Branching on symmetry in a 2-RDM bound: 6 electrons in 7 orbitals of Cr(NO)H₂⁻

Cr(NO)H₂⁻, trigonal planar at the metal. It lies in the yz plane. We keep 6 electrons in 7 localized ROHF/def2-SVP orbitals of the quintet, and freeze the other 36. Filled in the mean field: 1 = py(N). Half filled: 2 = dxz(Cr), 3 = d(Cr), 4 = dxy(Cr), 5 = d′(Cr). Empty: 6 = dyz(Cr), 7 = outer hybrid(Cr). Outer orbitals lie beyond the valence shells.

H = Σ h_pq E_pq + ½ Σ (pq|rs)(E_pq E_rs − δ_qr E_ps), where E_pq = a_p†a_q + b_p†b_q, and a and b annihilate up and down electrons. Our bounds are for this finite model, defined by these rounded integrals, with h_pq = h_qp, (pq|rs) = (qp|rs) = (rs|pq) and all others zero. Repulsion integrals under 2 were replaced by their mean field. All energies are in millihartree.
h11 = −2174, h22 = −2894, h33 = −2856, h44 = −2940, h55 = −2846, h66 = −2676, h77 = −1227, h16 = −246, h35 = −6, h37 = 19, h57 = −471
(11|11) = 611, (11|22) = 337, (11|33) = 312, (11|44) = 317, (11|55) = 326, (11|66) = 368, (11|77) = 241, (22|22) = 707, (22|33) = 674, (22|44) = 687, (22|55) = 668, (22|66) = 628, (22|77) = 343, (33|33) = 723, (33|44) = 712, (33|55) = 663, (33|66) = 622, (33|77) = 343, (44|44) = 784, (44|55) = 701, (44|66) = 658, (44|77) = 354, (55|55) = 738, (55|66) = 662, (55|77) = 363, (66|66) = 655, (66|77) = 341, (77|77) = 264
(12|12) = 3, (13|13) = 2, (14|14) = 3, (15|15) = 5, (16|16) = 62, (17|17) = 6, (23|23) = 21, (24|24) = 28, (25|25) = 26, (26|26) = 24, (27|27) = 6, (34|34) = 20, (35|35) = 30, (36|36) = 26, (37|37) = 7, (45|45) = 29, (46|46) = 26, (47|47) = 6, (56|56) = 15, (57|57) = 65, (67|67) = 7
(11|16) = −95, (11|35) = −6, (11|37) = 4, (11|57) = 36, (22|16) = 80, (22|35) = −8, (22|37) = −13, (22|57) = 139, (33|16) = 86, (33|35) = 6, (33|37) = −9, (33|57) = 138, (44|16) = 95, (44|35) = 20, (44|37) = −4, (44|57) = 149, (55|16) = 92, (55|35) = 6, (55|37) = −9, (55|57) = 159, (66|16) = 73, (66|35) = 7, (66|37) = −7, (66|57) = 138, (77|16) = 30, (77|35) = 2, (77|37) = −3, (77|57) = 34
(12|26) = 6, (12|34) = 2, (12|45) = −4, (13|24) = −3, (13|36) = 6, (14|23) = 3, (14|25) = 2, (14|27) = 2, (14|46) = 7, (15|56) = 4, (15|67) = −2, (16|35) = 4, (16|37) = −3, (16|57) = 25, (17|67) = 3, (23|25) = 8, (23|27) = 2, (23|46) = 8, (24|36) = −12, (25|27) = 7, (25|46) = 11, (26|34) = 7, (26|45) = −12, (26|47) = −4, (27|46) = 4, (34|45) = −7, (34|47) = −2, (35|37) = 10, (36|67) = −2, (37|57) = −3, (45|47) = 9, (56|67) = 4

We want a narrow window on the energy E of the lowest quintet. Does symmetry help more than further positivity conditions? The variational 2-RDM (two-electron reduced density matrix) lower bound, or bootstrap, is a semidefinite program. Its unknowns are the one- and two-body moments (expectation values), and it minimizes ⟨H⟩ under conditions that the true state meets. The moments that it finds, the minimizer, need not be those of any state. They can be taken real, and averaged over spin rotations and the changes of orbitals' signs that leave H unchanged. For an open shell, averaging over rotations makes the program smaller but the bound weaker. We start with the sum rules ⟨N⟩ = 6, ⟨E_pq N⟩ = 6⟨E_pq⟩ and ⟨S²⟩ = 6, and with ⟨O†O⟩ ≥ 0 for every O that removes two electrons (the P condition), adds two (Q) or moves one (G). Our plan from the start is to branch on a symmetry. In the first step we compare that with some cheap conditions, and then we set a target for the gap. At each later step we try further conditions, going on to larger ones, up to a limit, if none gains much. We shortlist them by their results, and from that list keep the cheapest that meets the target, or else the cheapest that gains at least nine tenths as much as the best.

For orbital 1, say, α1 = a1†a1, β1 = b1†b1, α1′ = 1 − α1, n1 = E11, m1 = 2 − n1, q1 = n1 − 1, S1 is its spin, and z1, s1 and d1 project on zero, single and double occupation. A configuration lists the number of electrons in each orbital. The upper bound comes from a trial state, here the lowest quintet eigenvector, at −8756.676. Its main configurations, with their weights rounded down, are 2111100 99.1%, 1111110 0.34%, 1111011 0.22%, 0111120 0.21%. Numbers are computed in floating point unless they are called proved. Proved bounds are rounded outwards. Unproved energies and gains can be off by 1 in their last digit, as we round them so that they add up. Working uses the printed numbers, an expectation value given without working uses the unrounded moments, and a 0 may be a small number rounded.

Step 1. P, Q and G give −8758.841, which leaves a gap of 2.165. We show a few of the moments, rounded, in units of 10⁻⁴. We mostly pick ones that differ a lot from the trial state's, or that a test below depends on.
moment | meaning | trial state | minimizer
d6 | dyz(Cr) doubly occupied | 23 | 60
n6 | electrons in dyz(Cr) | 104 | 159
m1n6 | holes in py(N) times electrons in dyz(Cr) | 148 | 253
S3·S6 | spin correlation of d(Cr) and dyz(Cr) | 10 | 32
S5·S7 | spin correlation of d′(Cr) and outer hybrid(Cr) | 0 | −24
E75 | an electron from d′(Cr) to outer hybrid(Cr) | −163 | −222
E61² | a pair from py(N) to dyz(Cr) | −925 | −1233
Against the trial state, the minimizer changes the terms of H that move no electrons by +4.18. Among the others, it saves most on moving a pair from py(N) to dyz(Cr) (−1.91), then an electron from d′(Cr) to outer hybrid(Cr) (−1.22), then two electrons from py(N) and d′(Cr) to dyz(Cr) and outer hybrid(Cr) (−1.10).

To find the numbered tests, we scan thousands of simple inequalities at the minimizer, and pick a few that it breaks, favouring short ones with a large estimated gain. For contrast, we sometimes add one that it meets.

(1) The spin of d(Cr) can couple to dyz(Cr) only while that holds one electron, and S3·S6 is −¾ in a singlet and ¼ in a triplet. So S3·S6 ≤ ¼ s6.
⟨¼ s6 − S3·S6⟩ = ¼(40) − 32 = −22, which is impossible. The trial state gives 5.3. Mixing in 22/27.3 ≈ 81% of the trial state would repair it, so alone it can close at most that much of the gap.

Erdahl's T1 condition is ⟨O†O + OO†⟩ ≥ 0 for any sum O of products of three annihilators. The three-body terms cancel. T2 is like T1, but for products of a creator followed by two annihilators. Braces limit O to some orbitals. Three sets in braces give the orbitals for each of O's three factors. Doublet or quartet limits O to that spin. We can ask that a few orbitals have a positive reduced density matrix, with only the electron numbers and spins that the other orbitals can complete. Its higher moments are new unknowns, shared with any other condition on those orbitals.
A condition's cost is its number of Lagrange multipliers: one for an equation or inequality, and r(r + 1)/2 for each spin block with r rows, which makes 3724 for P, Q and G. Its least eigenvalue is that of its matrix at the current minimizer, in the moments' units, with a row for each distinct product of operators. Its gain is the rise in the bound when we add it and solve again. A density matrix has a row for each allowed state. Higher moments are chosen to make the least eigenvalue as large as possible, even where kept conditions share them.
To search for good orbitals for a type of condition, we estimate the gains of many choices, solve with up to three of the most promising, and list the best. Other candidates may just take the orbitals of a numbered test. In all we solve with 13 conditions, and list 6.
condition | cost | least eigenvalue | gain
(1) alone | 1 | – | 0.149
density matrix of {3,6} | 14 | −11 | 0.149
T1 on {1,3,6} | 37 | −38 | 0.365
T2 on {2,3,4}†{1,6}{1,6} | 84 | −37 | 0.858
quartet T2 on {1,5,6,7} | 300 | −13 | 0.184
T2 on {1,3,6} | 423 | −45 | 0.365

Now consider symmetry. Every term of H changes the number of electrons in {2,4}, {1,2,6} or {1,4,6} by an even amount, so an eigenstate can be taken to have a definite parity there, which is that of the number of singly occupied orbitals.
{2,4} is even in the trial state, which requires −s2 + s4 = 0. The minimizer has ⟨−s2 + s4⟩ = −9983 + 9972 = −11, which shows that it mixes in the other parity.
{1,2,6} is odd in the trial state, which requires four inequalities. The minimizer does worst on 1 − s1 − s2 + s6 ≥ 0, with ⟨1 − s1 − s2 + s6⟩ = 10000 − 67 − 9983 + 40 = −10, which shows that it mixes in the other parity.
{1,4,6} is odd in the trial state, which requires four inequalities. The minimizer does worst on 1 − s1 − s4 + s6 ≥ 0, with ⟨1 − s1 − s4 + s6⟩ = 10000 − 67 − 9972 + 40 = 1, which passes this test.

We can add the density matrix of such a set with both parities, or branch: solve once with only its even states and once with only its odd ones, and take the lower of the two bounds.
orbitals | both parities | even | odd | gain
{2,4} | −8758.841 | −8758.816 | −8627.989 | 0.025
{1,2,6} | −8758.444 | −8685.669 | −8758.390 | 0.451
{1,4,6} | −8758.453 | −8690.982 | −8758.336 | 0.505
As planned, we branch. Going by the table, we pick {1,4,6}, which gains less than the best of the conditions above, even though we put a low cap on their cost. The density matrix with both parities already gives 0.388 of that gain. Adding all of T1 instead would gain 1.921 at a cost of 6958. The even branch is already above the trial state, so only the odd one needs more work, and its gap is 1.660. We set a target of 0.2. From now on, a density matrix keeps only the states that can occur in that branch.

Step 2.
moment | meaning | trial state | minimizer
d6 | dyz(Cr) doubly occupied | 23 | 43
m1n7 | holes in py(N) times electrons in outer hybrid(Cr) | 26 | 74
S2·S6 | spin correlation of dxz(Cr) and dyz(Cr) | 9 | 26
S5·S7 | spin correlation of d′(Cr) and outer hybrid(Cr) | 0 | −20
E61² | a pair from py(N) to dyz(Cr) | −925 | −1149

The negative eigenvalues of the whole T1 matrix, over spin orbitals, add up to −393 in those units, with most weight on products of the orbitals 126 (14%), 136 (13%), 117 (6%) and 156 (5%). Those of T2 add up to −1882, led by 6†17 (4%), 2†16 (3%), 3†16 (3%) and 7†67 (3%).

(2) W = S1·S6 − 2 S3·S6 vanishes unless dyz(Cr) has an unpaired electron. If only orbital 1 has one too, W ≥ −¾, and if only 3 has, W ≥ −½. If both have, W is −¼ in the quartet and ¼ ± ½√7 in the doublets. So, rounding down, W ≥ −(9/8) s6.
⟨(9/8) s6 + S1·S6 − 2 S3·S6⟩ = (9/8)(64) + (−30) − 2(29) = −16, which is impossible. The trial state gives 30.

(3) This tests the amplitude for moving a pair from py(N) to dyz(Cr) with the T1 operators u = a1b1a7 and v = a6b6a7, writing (u,v) for ⟨u†v + vu†⟩.
(u,u) = ⟨α1β1α7 + α1′β1′α7′⟩ = ⟨½ n7 + z1 − ½ m1n7⟩ = ½(50) + 36 − ½(74) = 24
(v,v) = ⟨α6β6α7 + α6′β6′α7′⟩ = ⟨1 − n6 − ½ n7 + d6 + ½ n6n7⟩ = 10000 − 150 − ½(50) + 43 + ½(75) = 9905.5
(u,v) = ⟨a6†b6†b1a1⟩ = ⟨½ E61²⟩ = ½(−1149) = −574.5
For O = 18u + v, (O,O) = 324(24) + 9905.5 + 36(−574.5) = −3000.5, which is impossible. The trial state gives 926. So alone it can close at most 3000.5/3926.5 ≈ 76% of the gap.

(4) The spin of dxz(Cr) can couple to dyz(Cr) only while that holds one electron. So S2·S6 ≤ ¼ s6.
⟨¼ s6 − S2·S6⟩ = ¼(64) − 26 = −10, which is impossible. The trial state gives 5.6. So alone it can close at most 10/15.6 ≈ 64% of the gap.

T2′ extends T2 by letting each of its two squares add its own single annihilators, on any of the same orbitals, to O.
We solve with 15 conditions, and list 11.
condition | cost | least eigenvalue | gain
(3) alone | 1 | – | 0.182
(4) alone | 1 | – | 0.063
T1 on {1,6,7} | 37 | −11 | 0.339
(4) for every choice of orbitals | 42 | – | 0.145
density matrix of {1,3,6} | 65 | −5.9 | 0.372
doublet T1 on {1,6}{1,6}{2,3,5} | 78 | −28 | 0.765
T2 on {2,3,4}†{1,6}{1,6} | 84 | −29 | 0.589
T2 on {2,3,5,7}†{1,6}{1,6} | 146 | −30 | 0.849
density matrix of {1,2,3,6} | 217 | −2.5 | 0.826
quartet T2 on {1,5,6,7} | 300 | −9.3 | 0.134
T2′ on {2,3,5,7}†{1,6}{1,6} | 416 | −30 | 0.850
We keep doublet T1 on {1,6}{1,6}{2,3,5}, and the gap falls to 0.895.

Step 3.
moment | meaning | trial state | minimizer
m1 | holes in py(N) | 103 | 136
m1n7 | holes in py(N) times electrons in outer hybrid(Cr) | 26 | 62
S5·S7 | spin correlation of d′(Cr) and outer hybrid(Cr) | 0 | −16
E75 | an electron from d′(Cr) to outer hybrid(Cr) | −163 | −194
E61² | a pair from py(N) to dyz(Cr) | −925 | −992

The negative eigenvalues of T1 add up to −258, led by 117 (8%), 145 (7%), 135 (7%) and 155 (6%). Those of T2 add up to −1324, led by 6†17 (4%), 7†67 (3%), 7†17 (2%) and 2†15 (2%).

(5) This tests the amplitude for moving a pair from py(N) to dyz(Cr) with the T1 operators u = a1b1a7, v = a1b6a7, w = b1a6a7 and x = a6b6a7.
(u,u) = ⟨α1β1α7 + α1′β1′α7′⟩ = ⟨½ n7 + z1 − ½ m1n7⟩ = 16
(v,v) = ⟨α1β6α7 + α1′β6′α7′⟩ = ⟨½ m1 − ¼ m1n6 − ¼ m1n7 + ¼ n6n7 − ⅓ S1·S6 + ⅓ S1·S7 − ⅓ S6·S7⟩ = 28
(w,w) = ⟨β1α6α7 + β1′α6′α7′⟩ = ⟨½ m1 − ¼ m1n6 − ¼ m1n7 + ¼ n6n7 − ⅓ S1·S6 − ⅓ S1·S7 + ⅓ S6·S7⟩ = 28
(x,x) = ⟨α6β6α7 + α6′β6′α7′⟩ = ⟨1 − n6 − ½ n7 + d6 + ½ n6n7⟩ = 9899
(u,v) = ⟨−b6†b1α1′ + b6†b1α7⟩ = ⟨−½ E61m1 + ⅓ E61n7 + ⅙ E71E67⟩ = 17
(u,w) = ⟨a6†a1β1′ − a6†a1α7⟩ = ⟨½ E61m1 − ⅙ E61n7 + ⅙ E71E67⟩ = −17
(u,x) = ⟨a6†b6†b1a1⟩ = ⟨½ E61²⟩ = −496
(v,w) = ⟨−a1†b6†b1a6⟩ = ⟨⅔ S1·S6⟩ = −14
(v,x) = ⟨−a6†a1 + a6†a1β6 + a6†a1α7⟩ = ⟨−½ E61 + ½ E61n6 + ⅙ E61n7 − ⅙ E71E67⟩ = −247
(w,x) = ⟨b6†b1 − b6†b1α6 − b6†b1α7⟩ = ⟨½ E61 − ½ E61n6 − ⅓ E61n7 − ⅙ E71E67⟩ = 248
For O = 20u − 2v + 2w + x, (O,O) = 400(16) + 4(28) + 4(28) + 9899 − 80(17) + 80(−17) + 40(−496) − 8(−14) − 4(−247) + 4(248) = −3945, which is impossible. The trial state gives 643.

We solve with 14 conditions, and list 7.
condition | cost | least eigenvalue | gain
T1 on {7}{1,6}{1,6} | 11 | −10 | 0.309
density matrix of {1,6,7} | 65 | −1.4 | 0.362
quartet T2 on {5,7}†{1,6,7}{5,6,7} | 78 | −4.4 | 0.018
density matrix of {1,5,6,7} | 217 | −0.92 | 0.501
T2 on {2,5,7}†{1,6}{1,2,6} | 345 | −11 | 0.175
doublet T1 on {2,4}{1,4,6}{1,4,5,7} | 630 | −15 | 0.124
T2′ on {2,5,7}†{1,6}{1,2,6} | 640 | −11 | 0.175
We keep the density matrix of {1,5,6,7}, and the gap falls to 0.394.

Step 4. The unit is now 10⁻⁵.
moment | meaning | trial state | minimizer
m1q3 | holes in py(N) times excess electrons in d(Cr) | −2 | −118
q3q5 | excess electrons in d(Cr) times excess electrons in d′(Cr) | 0 | −27
S1·S5 | spin correlation of py(N) and d′(Cr) | −102 | −50
E62E54 | electrons from dxz(Cr) to dyz(Cr) and from dxy(Cr) to d′(Cr) | 19 | 265
E72E64 | electrons from dxz(Cr) to outer hybrid(Cr) and from dxy(Cr) to dyz(Cr) | −1166 | −2673
Against the trial state, the minimizer changes the terms of H that move no electrons by +0.71. Among the others, it saves most on moving two electrons from dxz(Cr) and dxy(Cr) to dyz(Cr) and outer hybrid(Cr) (−0.24), then a pair from py(N) to dyz(Cr) (−0.19), then an electron from py(N) to dyz(Cr) (−0.15).

The negative eigenvalues of T1 add up to −1742, led by 122 (8%), 244 (6%), 126 (6%) and 234 (6%). Those of T2 add up to −7076, led by 4†16 (3%), 6†22 (2%), 6†24 (2%) and 2†16 (2%).

(6) This tests the amplitude for moving two electrons from dxz(Cr) and dxy(Cr) to d′(Cr) and dyz(Cr) with the T2 operators u = b6†a2b2, v = a4†a2a5 and w = b4†a2b5.
(u,u) = ⟨α2β2β6′ + α2′β2′β6⟩ = ⟨½ + ½ q2 − ½ s2 − ½ q2n6⟩ = −23, which is already impossible
(v,v) = ⟨α2α4′α5 + α2′α4α5′⟩ = ⟨¼ − ¼ q2q4 + ¼ q2q5 − ¼ q4q5 − ⅓ S2·S4 + ⅓ S2·S5 − ⅓ S4·S5⟩ = 16677
(w,w) = ⟨α2β4′β5 + α2′β4β5′⟩ = ⟨¼ − ¼ q2q4 + ¼ q2q5 − ¼ q4q5 + ⅓ S2·S4 − ⅓ S2·S5 − ⅓ S4·S5⟩ = 16721
(u,v) = ⟨a5†b6†b2a4⟩ = ⟨⅙ E52E64 + ⅓ E62E54⟩ = 45
(u,w) = ⟨−b5†b6†b4b2⟩ = ⟨−⅙ E52E64 + ⅙ E62E54⟩ = 87
(v,w) = ⟨a4†b5†b4a5⟩ = ⟨−⅔ S4·S5⟩ = −16615
For O = 2u − v − w, (O,O) = 4(−23) + 16677 + 16721 − 4(45) − 4(87) + 2(−16615) = −452, which is impossible. The trial state gives 123.

(7) An odd number of electrons in dyz(Cr) and outer hybrid(Cr) leaves a net spin. With Y = 2 q2 − n6 + n7 + 1 and T = S6 − S7, Y + 2Tz is odd, so its square is at least 1, and averaging over rotations gives 3Y² + 4T² ≥ 3.
⟨Y²⟩ = ⟨5 + 4 q2 − n6 + 3 n7 − 4 s2 + 2 d6 + 2 d7 − 4 q2n6 + 4 q2n7 − 2 n6n7⟩ = 500000 + 4(−30) − 1116 + 3(368) − 4(99970) + 2(240) + 2(3) − 4(47) + 4(−53) − 2(353) = 99368
⟨T²⟩ = ⟨¾ s6 + ¾ s7 − 2 S6·S7⟩ = ¾(635) + ¾(363) − 2(43) = 662.5
⟨3Y² + 4T² − 3⟩ = 3(99368) + 4(662.5) − 300000 = 754, so it holds. The trial state gives 1499.

(8) X = −q3 − q5, or 2 less the electrons in d(Cr) and d′(Cr), takes integer values, so X² ≥ X.
⟨X⟩ = ⟨−q3 − q5⟩ = −(−36) − (−297) = 333
⟨X²⟩ = ⟨2 − s3 − s5 + 2 q3q5⟩ = 200000 − 99964 − 99702 + 2(−27) = 280
⟨½X(X − 1)⟩ = ½(280) − ½(333) = −26.5, which is impossible. The trial state gives 0.

We solve with 16 conditions, and list 8.
condition | cost | least eigenvalue | gain
(8) alone | 1 | – | 0.008
(6) with any coefficients | 6 | −78 | 0.022
density matrix of {3,5} | 14 | −5.3 | 0.008
density matrix of {2,6,7} | 58 | −3.9 | 0.008
density matrix of {1,3,5} | 58 | −6.7 | 0.027
doublet T1 on {4}{1,4,6}{2,3,5,7} | 210 | −105 | 0.102
T2 on {2,5,7}†{1,4}{4,6} | 276 | −100 | 0.130
T2′ on {2,5,7}†{1,4}{4,6} | 606 | −100 | 0.130
We keep T2 on {2,5,7}†{1,4}{4,6}, and the gap falls to 0.264.

Step 5.
moment | meaning | trial state | minimizer
m1q3 | holes in py(N) times excess electrons in d(Cr) | −2 | −87
q2q3 | excess electrons in dxz(Cr) times excess electrons in d(Cr) | 0 | −9
q3q5 | excess electrons in d(Cr) times excess electrons in d′(Cr) | 0 | −18
S1·S5 | spin correlation of py(N) and d′(Cr) | −102 | −66
E62E74 | electrons from dxz(Cr) to dyz(Cr) and from dxy(Cr) to outer hybrid(Cr) | 1167 | 2325

The negative eigenvalues of T1 add up to −1446, led by 146 (7%), 144 (6%), 256 (6%) and 122 (5%). Those of T2 add up to −5416, led by 2†16 (2%), 4†23 (2%), 2†34 (2%) and 5†14 (2%).

(9) X = −q2 − 2 q3 − q5 takes integer values, so X² ≥ X.
⟨X⟩ = ⟨−q2 − 2 q3 − q5⟩ = −(−17) − 2(−15) − (−275) = 322
⟨X²⟩ = ⟨6 − s2 − 4 s3 − s5 + 4 q2q3 + 2 q2q5 + 4 q3q5⟩ = 600000 − 99982 − 4(99984) − 99718 + 4(−9) + 2(4) + 4(−18) = 264
⟨½X(X − 1)⟩ = ½(264) − ½(322) = −29, which is impossible. The trial state gives 2.3.

(10) An orbital that is empty or doubly occupied acts as a spin ½ (Anderson's pseudospin), which adding a pair flips. W = ¼[(n1 − 1)(n3 − 1) − (E13² + E31²)] is a product of the pseudospins of py(N) and d(Cr). It is ¼ or −¾ if neither is singly occupied, and otherwise 0. So W ≤ ¼(1 − s3).
⟨¼(1 − s3) − W⟩ = ⟨¼ − ¼ q3 − ¼ s3 + ¼ m1q3 + ½ E31²⟩ = 25000 − ¼(−15) − ¼(99984) + ¼(−87) + ½(−5) = −16.5, which is impossible. The trial state gives 0.6.

We solve with 14 conditions, and list 8.
condition | cost | least eigenvalue | gain
(9) alone | 1 | – | 0.004
(10) for every choice of orbitals | 42 | – | 0.004
(9) for every choice of orbitals | 105 | – | 0.004
density matrix of {2,4,6,7} | 217 | −2.8 | 0.042
doublet T1 on {3,4}{1,2,6}{4,5,7} | 561 | −62 | 0.073
T2 on {3,4,5,7}†{1,2}{1,2,6} | 606 | −95 | 0.051
T2′ on {2,5,7}†{1,4}{4,6} | 606 | −0.19 | 0.000
T2′ on {1,2,6}†{3}{3,4,5,7} | 675 | −78 | 0.046
The last addition has cut the gain of T2′ on {2,5,7}†{1,4}{4,6} from 0.130 to 0.000. We keep doublet T1 on {3,4}{1,2,6}{4,5,7}, and the gap falls to 0.191.

That meets the target. Without branching, the same additions and the density matrix of {1,4,6} with both parities would leave 0.231. For comparison, the odd branch would leave 0.226 with all of T1 at a cost of 6958, or 0.032 with all of T2′ at a cost of 74781.

For the member of the multiplet with Sz = S, which S₊ annihilates, instead of the average over rotations, P, Q and G alone would cost 10675 and leave an energy gap of 0.022.

For the conditions that we kept, the Lagrange multipliers write H as a constant plus terms with nonnegative expectation values (a sum-of-squares certificate, too long to print). Rounding them and the trial state, checking in exact arithmetic and rounding the result outwards proves that the even branch is at least −8690.982, and that −8756.868 ≤ E ≤ −8756.675.
Evaluating the certificate in the trial state shows where the remaining gap is, rounded so as to add up: 0.032 in P, 0.068 in G, 0.002 in the density matrix of {1,4,6}, 0.009 in doublet T1 on {1,6}{1,6}{2,3,5}, 0.037 in the density matrix of {1,5,6,7}, 0.021 in T2 on {2,5,7}†{1,4}{4,6} and 0.022 in doublet T1 on {3,4}{1,2,6}{4,5,7}. The other condition has under 0.001.